The Jordan–Wigner solution of a cluster–Ising model on an open chain of four sites

Each site has a spin ½ with Pauli matrices X, Y, Z, and a string is a product of these. Enclose the lowest eigenvalue E₀ of
  (a) H = X₁Z₂X₃ + X₂Z₃X₄ − Y₁Y₂ − 2Y₂Y₃ − Y₃Y₄
  (b) H = X₁Z₂X₃ + X₂Z₃X₄ + Y₁Y₂ + Y₂Y₃ + Y₃Y₄
  (c) H = −X₁Z₂X₃ + 2X₂Z₃X₄ − 3Y₁Y₂ + Y₂Y₃ − 2Y₃Y₄
  (d) H = −3X₁Z₂X₃ − 3X₂Z₃X₄ − Y₁Y₂ + Y₂Y₃ − Y₃Y₄

(a) Let aⱼ = Z₁⋯Zⱼ₋₁Xⱼ and bⱼ = Z₁⋯Zⱼ₋₁Yⱼ, which all anticommute and square to 1. Then X₁Z₂X₃ = ia₃b₁, X₂Z₃X₄ = ia₄b₂, Y₁Y₂ = ia₁b₂, Y₂Y₃ = ia₂b₃, Y₃Y₄ = ia₃b₄. So H = Σ Mⱼₖ iaⱼbₖ. Rotating the a's and the b's separately makes M diagonal, so the levels are Σ ±ε over its singular values ε.

Here M = [[0, −1, 0, 0], [0, 0, −2, 0], [1, 0, 0, −1], [0, 1, 0, 0]] and MMᵀ = [[1, 0, 0, −1], [0, 4, 0, 0], [0, 0, 2, 0], [−1, 0, 0, 1]], with characteristic polynomial x⁴ − 8x³ + 20x² − 16x = x(x − 4)(x − 2)². Its roots x = ε² give
  ε² = 4, so ε = 2
  ε² = 2, so ε = √2, twice
  ε² = 0, so ε = 0
The lowest level is −√2 − √2 − 2 = −2 − 2√2 ≈ −4.8284.

So E₀ = −2 − 2√2 ≈ −4.8284, and a zero mode makes it degenerate. The term-by-term bound, −6, is 24% too low.

(b) Here M = [[0, 1, 0, 0], [0, 0, 1, 0], [1, 0, 0, 1], [0, 1, 0, 0]] and MMᵀ = [[1, 0, 0, 1], [0, 1, 0, 0], [0, 0, 2, 0], [1, 0, 0, 1]], with characteristic polynomial x⁴ − 5x³ + 8x² − 4x = x(x − 2)²(x − 1). Its roots x = ε² give
  ε² = 2, so ε = √2, twice
  ε² = 1, so ε = 1
  ε² = 0, so ε = 0
The lowest level is −1 − √2 − √2 = −1 − 2√2 ≈ −3.8284.

So E₀ = −1 − 2√2 ≈ −3.8284, and a zero mode makes it degenerate. The term-by-term bound, −5, is 31% too low.

(c) Here M = [[0, −3, 0, 0], [0, 0, 1, 0], [−1, 0, 0, −2], [0, 2, 0, 0]] and MMᵀ = [[9, 0, 0, −6], [0, 1, 0, 0], [0, 0, 5, 0], [−6, 0, 0, 4]], with characteristic polynomial x⁴ − 19x³ + 83x² − 65x = x(x − 13)(x − 5)(x − 1). Its roots x = ε² give
  ε² = 13, so ε = √13
  ε² = 5, so ε = √5
  ε² = 1, so ε = 1
  ε² = 0, so ε = 0
The lowest level is −1 − √5 − √13 = −1 − √5 − √13 ≈ −6.8416.

So E₀ = −1 − √5 − √13 ≈ −6.8416, and a zero mode makes it degenerate. The term-by-term bound, −9, is 32% too low.

(d) Here M = [[0, −1, 0, 0], [0, 0, 1, 0], [−3, 0, 0, −1], [0, −3, 0, 0]] and MMᵀ = [[1, 0, 0, 3], [0, 1, 0, 0], [0, 0, 10, 0], [3, 0, 0, 9]], with characteristic polynomial x⁴ − 21x³ + 120x² − 100x = x(x − 10)²(x − 1). Its roots x = ε² give
  ε² = 10, so ε = √10, twice
  ε² = 1, so ε = 1
  ε² = 0, so ε = 0
The lowest level is −1 − √10 − √10 = −1 − 2√10 ≈ −7.3246.

So E₀ = −1 − 2√10 ≈ −7.3246, and a zero mode makes it degenerate. The term-by-term bound, −9, is 23% too low.